Adsorbed layer on the centred rectangular lattice, with V₁, V₃ and W

The infinite centred rectangular lattice consists of the integer points (x, y) with x + y even, with metric R² = x² + 2y². Each site has an occupation n = 0 or 1, and H = Σ V nᵢnⱼ + Σ W nᵢnⱼnₖ, counting each pair once, with couplings labelled by symmetry class. The particles model adatoms on the long-bridge sites of a bcc(110) face, ignoring any lower symmetry of the substrate. W acts on every image of the triangle (0,0), (1,1), (0,2) (2 per site).

class | R² | example | pairs per site
1 | 3 | (0,0) to (1,1) | 2
3 | 8 | (0,0) to (0,2) | 1

Bound the least energy per site E₀ at each coverage θ from 0 to 1, for (V₁, V₃, W) = (4, 1, 1), (5, 5, 1), (3, −1, 1), (4, 1, −1) and (6, −2, −1).

With spatial averages θ = ⟨n⟩, P = ⟨nᵢnⱼ⟩ and T = ⟨nᵢnⱼnₖ⟩, the energy per site is E = 2V₁P₁ + V₃P₃ + 2WT. An inequality that holds in every state of a small cluster can be averaged over all the cluster's symmetry images. That makes it a linear constraint on these moments in any configuration, periodic or not. Below, a, b, c, … are the values on a cluster's sites, in order, and brackets give the classes of their pairs. Coexisting domains of two structures attain the chord between their points (θ, E). Kanamori's method proves a chord to be E₀ by writing E minus the chord as a sum of nonnegative terms.

For (4, 1, 1), E = 8P₁ + P₃ + 2T. A search of periodic cells suggests these structures, with moments (θ, P₁, P₃, T):
I: the empty lattice; (0, 0, 0, 0); E = 0
II: particles only where y ≡ 0 mod 3 (3-site cell); (1/3, 0, 0, 0); E = 0
III: particles only where x ≡ 0 mod 2 (2-site cell); (1/2, 0, 1/2, 0); E = 1/2
IV: vacancies only where y ≡ 0 mod 3 (3-site cell); (2/3, 1/3, 1/3, 0); E = 3
V: the full lattice; (1, 1, 1, 1); E = 11

Chord I–II is exact, as E = 8P₁ + P₃ + 2T ≥ 0.
On the triangle a (0,0), b (1,1), c (0,2) [ab, bc in class 1; ac in 3], the integer N = a+b+c has ⟨N⟩ = 3θ and ⟨N²⟩ = 3θ + 4P₁ + 2P₃, so (N−1)(N−2) ≥ 0 gives L₁ = 1 − 3θ + 2P₁ + P₃ ≥ 0.
Chord II–III is exact, as E − (3θ − 1) = L₁ + 6P₁ + 2T ≥ 0.
On (0,0), (1,1) [in class 1], L₂ = ⟨(1−a)(1−b)⟩ = 1 − 2θ + P₁ ≥ 0.
Chord III–IV is exact, as E − (15θ − 7) = L₁ + 6L₂ + 2T ≥ 0.
On (0,0), (0,2) [in class 3], L₃ = ⟨(1−a)(1−b)⟩ = 1 − 2θ + P₃ ≥ 0.
On the triangle a (0,0), b (1,1), c (0,2) [ab, bc in 1; ac in 3; abc in T], ⟨a(1−b)(1−c) + c(1−a)(1−b)⟩ = 2θ − 2P₁ − 2P₃ + 2T, so L₄ = θ − P₁ − P₃ + T ≥ 0.
Chord IV–V is exact, as E − (24θ − 13) = 10L₂ + 3L₃ + 2L₄ ≥ 0.

So at chemical potential μ the ground state has θ = 1/3 for 0 < μ < 3, θ = 1/2 for 3 < μ < 15 and θ = 2/3 for 15 < μ < 24. A linear program at fixed θ also bounds E₀, starting from the range that the one-site moment leaves each term alone (Fréchet's inequalities). The table gives its bound at the θ of II, III and IV as larger clusters are admitted, and the worst gap there, relative to the 2 by which III beats a random arrangement with the same θ, which has E = 5/2.

θ | 1/3 | 1/2 | 2/3 | gap
each term alone (Fréchet) | 0 | 0 | 3 | 25%
plus L on ≤ 3 sites | 0 | 1/2 | 3 | 0

For (5, 5, 1), E = 10P₁ + 5P₃ + 2T. The candidates are:
I: θ = 0, E = 0
II: θ = 1/3, E = 0
IV: θ = 2/3, E = 5
V: θ = 1, E = 17

Chord I–II is exact, as E = 10P₁ + 5P₃ + 2T ≥ 0.
Chord II–IV is exact, as E − (15θ − 5) = 5L₁ + 2T ≥ 0.
Chord IV–V is exact, as E − (36θ − 19) = 12L₂ + 7L₃ + 2L₄ ≥ 0.
So θ = 1/3 for 0 < μ < 15 and θ = 2/3 for 15 < μ < 36.

For (3, −1, 1), E = 6P₁ − P₃ + 2T. The candidates are:
I: θ = 0, E = 0
III: θ = 1/2, E = −1/2
IV: θ = 2/3, E = 5/3
V: θ = 1, E = 7

Chord I–III is exact, as E + θ = L₄ + 7P₁ + T ≥ 0.
Chord III–IV is exact, as E − (13θ − 7) = 7L₂ + L₄ + T ≥ 0.
Chord IV–V is exact, as E − (16θ − 9) = 8L₂ + L₃ + 2L₄ ≥ 0.
So θ = 1/2 for −1 < μ < 13 and θ = 2/3 for 13 < μ < 16.

For (4, 1, −1), E = 8P₁ + P₃ − 2T. The candidates are:
I: θ = 0, E = 0
II: θ = 1/3, E = 0
III: θ = 1/2, E = 1/2
V: θ = 1, E = 7

On (0,0), (1,1), (0,2) [ab, bc in class 1; abc in T], ⟨ab(1−c) + bc(1−a)⟩ = 2P₁ − 2T, so L₅ = P₁ − T ≥ 0.
Chord I–II is exact, as E = 2L₅ + 6P₁ + P₃ ≥ 0.
Chord II–III is exact, as E − (3θ − 1) = L₁ + 2L₅ + 4P₁ ≥ 0.
On the sites of L₄, L₆ = ⟨(1−a)(1−b)(1−c)⟩ = 1 − 3θ + 2P₁ + P₃ − T ≥ 0.
Chord III–V is exact, as E − (13θ − 6) = 5L₂ + L₅ + L₆ ≥ 0.
So θ = 1/3 for 0 < μ < 3 and θ = 1/2 for 3 < μ < 13.

For (6, −2, −1), E = 12P₁ − 2P₃ − 2T. The candidates are:
I: θ = 0, E = 0
III: θ = 1/2, E = −1
V: θ = 1, E = 8

Chord I–III is exact, as E + 2θ = 2L₄ + 4L₅ + 10P₁ ≥ 0.
Chord III–V is exact, as E − (18θ − 10) = 10L₂ + 2L₄ + 4L₅ ≥ 0.
So θ = 1/2 for −2 < μ < 18.

The searches whose results were kept took 0.2 s.